Local energies of the self-dual ANNNI chain

Each site n ∈ ℤ has a spin ½, with Pauli matrices Xₙ, Yₙ, Zₙ, and

H = Σₙ [−ZₙZₙ₊₁ − Xₙ − 0.75 (XₙXₙ₊₁ + ZₙZₙ₊₂)].

Bound the ground-state energy per site, e, by Barta's inequality with Jastrow functions.

Bounds are rounded outwards (lower ones down, upper ones and ⟨H⟩ up), but a fraction's decimal after ≈ is rounded to the nearest. Gaps come from the printed bounds.

No off-diagonal element in the z basis is positive. The ground state is then nonnegative, so for any ψ > 0, e is an average of the local energy Hψ/ψ per site over configurations, and at least its minimum.

For ψ = 1 the local energy is −3.5 on the repeated pattern ↑, −1.5 on ↑↓, −7/6 on ↑↑↓ and −1.75 on ↑↑↑↓, and a search of all patterns finds nothing lower than −3.5.

For ψ = Πₙ u^((1/2) ZₙZₙ₊₁), lowering Zₙ multiplies ψ by u^(−Zₙ₋₁ − Zₙ₊₁); lowering Zₙ and lowering Zₙ₊₁, by u^(−Zₙ₋₁ − Zₙ₊₂); lowering Zₙ and raising Zₙ₊₁, by u^(−Zₙ₋₁ + Zₙ₊₂) (with the values before the move).

pattern | local energy | at u = 9/7
↑ | −1.75 − 1.75u⁻² | −2.8086
↑↓ | 0.25 − 1.75u² | −2.6429
↑↑↓ | −7/12 − (7/12)u² | −1.5476
↑↑↑↓ | −1.25 − 0.25(u⁻² + u²) | −1.8145

Each piece of the local energy depends on at most four consecutive spins, so a configuration is a path through overlapping words, and the lowest is a cycle. The table shows a few, including the lowest from a search of them all, the pattern ↑, so e ≥ −455/162 ≈ −2.8086.

For ψ = Πₙ u^((1/2) ZₙZₙ₊₁) v^((1/2) ZₙZₙ₊₂), lowering Zₙ multiplies ψ by u^(−Zₙ₋₁ − Zₙ₊₁) v^(−Zₙ₋₂ − Zₙ₊₂); lowering Zₙ and lowering Zₙ₊₁, by u^(−Zₙ₋₁ − Zₙ₊₂) v^(−Zₙ₋₂ − Zₙ₋₁ − Zₙ₊₂ − Zₙ₊₃); lowering Zₙ and raising Zₙ₊₁, by u^(−Zₙ₋₁ + Zₙ₊₂) v^(−Zₙ₋₂ + Zₙ₋₁ − Zₙ₊₂ + Zₙ₊₃).

pattern | local energy | at u = 7/5, v = 7/6
↑ | −1.75 − 0.75u⁻²v⁻⁴ − u⁻²v⁻² | −2.3314
↑↓ | 0.25 − 0.75u²v⁻⁴ − u²v⁻² | −1.9835
↑↑↓ | −1/12 − 0.5v² − 0.25u² − (1/3)u²v² | −2.1431
↑↑↑↓ | −0.75 − 0.25(u⁻²v² + u²v²) − 0.5v⁻² | −1.9579
↑↑↓↓ | 0.75 − 0.375(u⁻²v⁴ + u²v⁴) − v² | −2.3272

With words of six spins, the search finds no cycle below the pattern ↑, so e ≥ −2.3314.

A matrix-product state of bond dimension 32 gives e ≤ −2.093. Each row below optimizes one factor for every product of z components of its type and of even degree. The factors printed above were simplified, so a row of the same type can do better. A gap is the distance to −2.093 as a fraction of |e| ≈ 2.093.

products | factors | e ≥ | gap | some lowest patterns | ⟨H⟩ in ψ | time
pairs, distance ≤ 1 | 1 | −2.766 | 32% | ↑, ↑↓ | −1.945 | 0.01 s
pairs, distance ≤ 2 | 2 | −2.299 | 9.8% | ↑, ↑↓, ↑↑↓↓ | −2.058 | 0.01 s
pairs, distance ≤ 3 | 3 | −2.272 | 8.6% | ↑, ↑↓, ↑↑↓↓ | −2.066 | 0.01 s
pairs, distance ≤ 4 | 4 | −2.208 | 5.5% | ↑, ↑↓, ↑↑↑↓↓ | −2.077 | 0.02 s
pairs, distance ≤ 5 | 5 | −2.201 | 5.2% | ↑, ↑↓, ↑↑↑↑↓↓ | −2.079 | 0.04 s
pairs, distance ≤ 6 | 6 | −2.193 | 4.8% | ↑, ↑↓, ↑↑↓↓ | not computed | 0.2 s
degree ≤ 4, distance ≤ 5 | 15 | −2.145 | 2.5% | ↑, ↑↑↓, ↑↑↑↑↓↓ | −2.0850 | 0.2 s
degree ≤ 4, distance ≤ 6 | 26 | −2.132 | 1.9% | ↑, ↑↑↑↓, ↑↑↓↓ | not computed | 0.9 s

So local energies and that state give −2.132 ≤ e ≤ −2.093. The lower bound comes from the optimized factors of the row “degree ≤ 4, distance ≤ 6”, by a separate certificate that is not printed. For comparison, locally translation-invariant density matrices on six spins give e ≥ −2.146 (0.1 s), a gap of 0.053, which is 1.4 times wider than the 0.039 of local energies.